A Schur complement for atoms coupled to cavities on the complete bipartite graph of 3 + 4 sites

The bonds ⟨ij⟩ are 1–4, 1–5, 1–6, 1–7, 2–4, 2–5, 2–6, 2–7, 3–4, 3–5, 3–6, 3–7. N bosonic excitations hop by −Σ t(bᵢ†bⱼ + bⱼ†bᵢ). On sites 4, 5, 6 and 7 a two-level atom holds at most one, at energy δ, and elsewhere a cavity holds any number, at energy 0. Enclose the lowest eigenvalue E₀ for
  (a) N = 3; t = 1; δ = −2
  (b) N = 3; t = 3; δ = −2
  (c) N = 3; t = 1; δ = −4

Bounds, including intermediate ones, are rounded outwards (lower ones down, upper ones up). Percentages come from the rounded numbers as printed.

(a) Use the symmetric wavefunction ψ of the N positions, labelled by the sites' occupations. A hop from a site with n bosons then carries a factor n. No off-diagonal element is positive, so by Perron–Frobenius some ground state is nonnegative and has every symmetry. Up to the site permutations (4 5 6 7), (1 2), (1 3) and (4 5), the amplitudes (with their weights) are ψ₁ on 3000000 (3), ψ₂ on 2100000 (18), ψ₃ on 2001000 (36), ψ₄ on 1110000 (6), ψ₅ on 1101000 (72), ψ₆ on 1001100 (108), ψ₇ on 0001110 (24). The weight w counts the configurations that share an amplitude, times N!/Π nᵢ!. H is symmetric for the squared norm Σ wψ², and ⟨H⟩ = Σ wψ(Hψ)/Σ wψ². On the amplitudes, H acts as
  (Hψ)₁ = −12ψ₃
  (Hψ)₂ = −4ψ₃ − 8ψ₅
  (Hψ)₃ = −ψ₁ − 2ψ₂ − 2ψ₃ − 6ψ₆
  (Hψ)₄ = −12ψ₅
  (Hψ)₅ = −2ψ₂ − ψ₄ − 2ψ₅ − 6ψ₆
  (Hψ)₆ = −2ψ₃ − 4ψ₅ − 4ψ₆ − 2ψ₇
  (Hψ)₇ = −9ψ₆ − 6ψ₇

Single out ψ₇, which has the lowest diagonal entry. Call its index a, and write Hₐₖ for the coefficient of ψₖ in (Hψ)ₐ. The block Q of the other amplitudes has no positive off-diagonal element. So for any positive vector u, it exceeds the diagonal matrix of the ratios dₖ = (Qu)ₖ/uₖ by a sum of squares. Eliminating those amplitudes then proves H ≥ E, if E is below every dₖ and Σₖ HₐₖHₖₐ/(dₖ − E) ≤ Hₐₐ − E. With u = (1, …, 1) the ratios are −12, −12, −11, −12, −11, −10, and E = −12.76 passes:
  18/(−10 + 12.76) ≤ 6.5218 ≤ −6 + 12.76 = 6.76.

With u = (23, 23, 23, 23, 23, 27) the ratios are −12, −12, −277/23, −12, −277/23, −82/9, and E = −12.08 passes:
  18/(−82/9 + 12.08) ≤ 6.0629 ≤ −6 + 12.08 = 6.08.

For an upper bound, ψ = (5, 5, 5, 5, 5, 6, 9) has Hψ = (−60, −60, −61, −60, −61, −72, −108) and ⟨H⟩ = (−900 − 5400 − 10980 − 1800 − 21960 − 46656 − 23328)/(75 + 450 + 900 + 150 + 1800 + 3888 + 1944) = −4112/341 ≤ −12.0586. Second-order perturbation theory, Hₐₐ − Σₖ HₐₖHₖₐ/(Hₖₖ − Hₐₐ), gives −6 − 9 = −15, provably too low.

Hence −12.08 ≤ E₀ ≤ −12.0586, a gap of 0.35% of the trial energy's depth below the best unsymmetrized configuration (at −6). Numerically (uncertified) E₀ ≈ −12.0595, so the lower bound has 96% of the slack.

(b) Now
  (Hψ)₁ = −36ψ₃
  (Hψ)₂ = −12ψ₃ − 24ψ₅
  (Hψ)₃ = −3ψ₁ − 6ψ₂ − 2ψ₃ − 18ψ₆
  (Hψ)₄ = −36ψ₅
  (Hψ)₅ = −6ψ₂ − 3ψ₄ − 2ψ₅ − 18ψ₆
  (Hψ)₆ = −6ψ₃ − 12ψ₅ − 4ψ₆ − 6ψ₇
  (Hψ)₇ = −27ψ₆ − 6ψ₇

Single out ψ₇. With u = (40, 40, 33, 40, 33, 31) the ratios are −297/10, −297/10, −328/11, −297/10, −328/11, −718/31, and E = −29.94 passes:
  162/(−718/31 + 29.94) ≤ 23.8984 ≤ −6 + 29.94 = 23.94.

For an upper bound, ψ = (11, 11, 9, 11, 9, 9, 10) has Hψ = (−324, −324, −279, −324, −279, −258, −303) and ⟨H⟩ = (−10692 − 64152 − 90396 − 21384 − 180792 − 250776 − 72720)/(363 + 2178 + 2916 + 726 + 5832 + 8748 + 2400) ≤ −29.8282. Second-order perturbation theory gives −6 − 81 = −87, provably too low.

Hence −29.94 ≤ E₀ ≤ −29.8282, a gap of 0.47% of the trial energy's depth below the best unsymmetrized configuration (at −6). Numerically E₀ ≈ −29.8522, so the lower bound has 79% of the slack.

(c) Now
  (Hψ)₁ = −12ψ₃
  (Hψ)₂ = −4ψ₃ − 8ψ₅
  (Hψ)₃ = −ψ₁ − 2ψ₂ − 4ψ₃ − 6ψ₆
  (Hψ)₄ = −12ψ₅
  (Hψ)₅ = −2ψ₂ − ψ₄ − 4ψ₅ − 6ψ₆
  (Hψ)₆ = −2ψ₃ − 4ψ₅ − 8ψ₆ − 2ψ₇
  (Hψ)₇ = −9ψ₆ − 12ψ₇

Single out ψ₇. With u = (1, …, 1) the ratios are −12, −12, −13, −12, −13, −14, and E = −17.38 passes:
  18/(−14 + 17.38) ≤ 5.3255 ≤ −12 + 17.38 = 5.38.

With u = (2, 2, 2, 2, 2, 3) the ratios are −12, −12, −16, −12, −16, −12, and E = −16.25 passes:
  18/(−12 + 16.25) ≤ 4.2353 ≤ −12 + 16.25 = 4.25.

For an upper bound, ψ = (2, 2, 3, 2, 3, 5, 11) has Hψ = (−36, −36, −48, −36, −48, −80, −177) and ⟨H⟩ = (−216 − 1296 − 5184 − 432 − 10368 − 43200 − 46728)/(12 + 72 + 324 + 24 + 648 + 2700 + 2904) = −8952/557 ≤ −16.0718. Second-order perturbation theory gives −12 − 9/2 = −16.5, provably too low.

Hence −16.25 ≤ E₀ ≤ −16.0718, a gap of 4.4% of the trial energy's depth below the best unsymmetrized configuration (at −12). Numerically E₀ ≈ −16.0760, so the lower bound has 98% of the slack.